A two-dimensional exciton near a dielectric interface in a magnetic field

At the distance d = 3 begins a medium with 1/3 times the permittivity, so v = 1/r + 0.5/√(r² + 36). In excitonic units the relative motion in the continuum plane has H = −½∇² + V, with V = −v + 0.005r² for equal masses and zero pseudomomentum in a field B = 0.2. Enclose E, the lowest level with angular momentum m = 2.

Bounds are rounded outwards (lower ones down, upper ones up), and coefficients so as to lower each tangent and raise the parabola; even an exact value may get a small safety margin. Gaps and percentages come from the printed numbers.

On radial functions, with measure r dr, H = −½(d²/dr² + (1/r)d/dr) + 2/r² + V. Near 0, v ≈ 1/r + 1/12, and far out v ≈ 1.5/r − 9/r³. Since V ≥ −1.5/r, the Coulomb level with no nodes, n = 5/2, gives E ≥ −1.5²/(2·2.5²) = −9/50. V is convex in 1/r, so it lies above its tangent at r = 3.9, 0.179 − 1.675/r. Hence E ≥ 0.179 − 1.675²/(2·2.5²) ≥ −0.0455. V is concave in r², so it lies below the parabola −0.4119 + 0.01108r² that touches at r = 4.5. Its frequency is ω = √0.02216, so E ≤ −0.4119 + 3ω ≤ 0.0347.

The positive function ψ = r² (r + 240)^(4080) exp(−17.4r) has
  Hψ/ψ = V − 151.38 + 1/r + 71034.5/(r + 240) − 8321160/(r + 240)².
Interval arithmetic shows that this exceeds −0.013 everywhere, so by Barta's theorem E does too.
Some values, each from the unrounded v:
r | r·v | V | tangent | parabola | Hψ/ψ
0.1 | 1.01 | −10.1 | −16.6 | −0.412 | 0.0463
0.4 | 1.03 | −2.58 | −4.01 | −0.410 | 0.0380
1 | 1.08 | −1.08 | −1.50 | −0.401 | 0.0236
2 | 1.16 | −0.559 | −0.659 | −0.368 | 0.00533
3 | 1.22 | −0.363 | −0.379 | −0.312 | −0.00607
4 | 1.28 | −0.239 | −0.240 | −0.235 | −0.0112
6 | 1.35 | −0.0456 | −0.100 | −0.0130 | −0.00427
10 | 1.43 | 0.357 | 0.0115 | 0.696 | 0.0766
20 | 1.48 | 1.93 | 0.0953 | 4.02 | 0.712

Temple's E ≥ ⟨H⟩ − variance/(ρ − ⟨H⟩) needs a floor ρ under all but one level of m = 2. The tangent at r = 5, with n = 7/2, gives 0.3372 − 2.382²/(2·3.5²) ≥ 0.1056. Counting nodes in a staircase below V gives ρ = 0.223. The trial φ = r² (1 + 0.46r)exp(−0.86r) has Hφ = r² (0.5548 − 0.170108r)exp(−0.86r) + (V + 1/r)φ, so ⟨H⟩ ≈ 0.24162 − 0.34568 + 0.10263 = −0.00143, the first term being kinetic, with variance 0.00218. Subtracting 0.00218/0.224 gives E ≥ −0.0112.

Lehmann's and Ritz's bounds from r² (1 + (α − 0.4)r)exp(−αr), with a geometric sequence of α chosen afresh in each row. The moments (uncertified) are Ritz's, and the variance is that of the mixture with the highest Temple bound. Gaps are relative to the last ⟨v⟩.
functions | first α | ratio | ⟨r⟩ | ⟨v⟩ | variance | lower | upper | gap/⟨v⟩ | seconds, given the α
1 | 0.86 | – | 4.23 | 0.346 | 0.0022 | −0.0112 | −0.0014 | 0.028 | 0.007
2 | 1 | 1.2 | 4.17 | 0.344 | 5.8e-4 | −0.0073 | −0.0048 | 0.0073 | 0.01
3 | 0.75 | 1.2 | 4.14 | 0.344 | 2.2e-4 | −0.00630 | −0.00551 | 0.0023 | 0.01
5 | 0.9 | 1.2 | 4.13 | 0.344 | 3.5e-5 | −0.005805 | −0.005721 | 2.4e-4 | 0.02
8 | 0.6 | 1.2 | 4.13 | 0.344 | 1.9e-6 | −0.0057394 | −0.0057335 | 1.7e-5 | 0.02
12 | 0.5 | 1.2 | 4.13 | 0.344 | 9.4e-8 | −0.00573441 | −0.00573406 | 1.0e-6 | 0.03
17 | 0.3 | 1.2 | 4.13 | 0.344 | 6.7e-9 | −0.005734131 | −0.005734102 | 8.4e-8 | 0.04

So −0.005734131 ≤ E ≤ −0.005734102. Half of the variance comes from r < 5.0 with one function, and from r < 7.0 with 17. Relative to ⟨v⟩, the earlier lower bounds fall short of the best upper one by 51% (Coulomb), 12% (tangent) and 2.1% (Barta).

Varying d:
d | tangent | parabola | lower | upper
1.05 | −0.0924 | −0.001 | −0.05327 | −0.05324
2.1 | −0.0631 | 0.02 | −0.02310 | −0.02308
3 | −0.0455 | 0.0347 | −0.00574 | −0.00573
4.2 | −0.0292 | 0.0489 | 0.00959 | 0.00961
8.4 | −0.004 | 0.0726 | 0.03383 | 0.03385